Frustrating spins 1 on a triangulated polyhedron with 7 vertices

All 7 sites have spin s = 1. H = Σ J Sᵢ·Sⱼ over 15 bonds:
J = 1 on 1–3, 1–7, 2–3, 2–6, 2–7, 3–4, 4–6, 4–7, 5–6, 5–7
J = x on 1–2, 3–6, 3–7, 4–5, 6–7
As x rises from 0, bound the first point x* at which the ground state's total spin changes.

Bounds are rounded outwards (lower ones down, upper ones up), and the intercepts and slopes of the states' lines are rounded up. Percentages come from the printed bounds.

Write H = A + xB. For x ≤ 0, Lieb–Mattis applies to the sublattices {1,2,4,5} and {3,6,7}, of spins 4×1 = 4 and 3×1 = 3, so S = 1. Let E be the lowest energy with S = 1, and F that of the other 7 sectors. Certified diagonalization (<0.1 s) gives, at x = 0:
S | multiplets | energy ≥ | slope ⟨B⟩ ≤
0 | 36 | −11.077 | 3.679
1 | 91 | −12.802 | 4.782
2 | 105 | −11.177 | 4.760
3 | 84 | −8.732 | 4.713
4 | 49 | −5.438 | 4.675
The 3 sectors left out have energy ≥ −1.249.

Split B into solvable pieces, with S(…) summing spins:
  0.5 S(3,6,7)² ≥ 0
  S₁·S₂ ≥ −1×(1 + 1) = −2; likewise S₄·S₅
Subtract the squares' s(s+1) terms, 1.5×2 = 3. So B ≥ −2×2 − 3 = −7. By Weyl, F ≥ −11.177 − 7x while E's state at x = 0 gives E ≤ −12.801 + 4.782x, so x* ≥ 1.624/11.782 ≥ 0.137.

E and F are concave, so they lie above their chords and below their states' lines ⟨A⟩ + x⟨B⟩. The spin holds while one of E's lines is under F's chords, and has changed once one of F's lines is under E's chords. A coarse scan first finds the spin changed at x = 1, so start there.
x = 1: E ≥ −8.964 with line −8.61 − 0.352x, and F ≥ −9.287 (S = 0) with line −6.635 − 2.65x.
  −12.801 + 4.782x minus F's chord is −1.624 at 0 and 1.268 at 1, so x* ≥ 1×1.624/2.892 ≥ 0.56.
  −6.635 − 2.65x minus E's chord is 6.167 at 0 and −0.321 at 1, so x* ≤ 1×6.167/6.488 ≤ 0.96.
x = 0.8: E ≥ −9.293 with line −11.818 + 3.158x, and F ≥ −9.059 (S = 0) with line −9.262 + 0.255x.
  [0, 0.8] is safe: at worst, at 0.8, −9.291 < −9.059.
  −11.818 + 3.158x minus F's chord is −0.2326 at 0.8 and 0.627 at 1, so x* ≥ 0.8 + 0.2×0.2326/0.8596 ≥ 0.854.
  −6.635 − 2.65x minus E's chord is 0.538 at 0.8 and −0.321 at 1, so x* ≤ 0.8 + 0.2×0.538/0.859 ≤ 0.926.
x = 0.9: E ≥ −9.038 with line −10.645 + 1.787x, and F ≥ −9.1 (S = 0) with line −8.101 − 1.108x.
  −10.645 + 1.787x minus F's chord is −0.1564 at 0.8 and 0.0633 at 0.9, so x* ≥ 0.8 + 0.1×0.1564/0.2197 ≥ 0.871.
  −8.101 − 1.108x minus E's chord is 0.3056 at 0.8 and −0.0602 at 0.9, so x* ≤ 0.8 + 0.1×0.3056/0.3658 ≤ 0.884.
x = 0.88: E ≥ −9.0773 with line −10.9565 + 2.1356x, and F ≥ −9.08 (S = 0) with line −8.3625 − 0.8152x.
  −10.9565 + 2.1356x minus F's chord is −0.18902 at 0.8 and 0.002828 at 0.88, so x* ≥ 0.8 + 0.08×0.18902/0.191848 ≥ 0.8788.
  −8.3625 − 0.8152x minus E's chord is 0.27834 at 0.8 and −0.002576 at 0.88, so x* ≤ 0.8 + 0.08×0.27834/0.280916 ≤ 0.8793.

So 0.8788 ≤ x* ≤ 0.8793. The width is 0.057% of the lower end, and Weyl's bound reached 16% of that end. To first order in x, S = 0 would cross at (−11.077 + 12.802)/(4.782 − 3.679) ≈ 1.56. Classical spins start to cant near 0.695. Further diagonalization finds a ground state with S = 0 at x = 0.882, 1, 1.5, 2, 3, 5 and 10.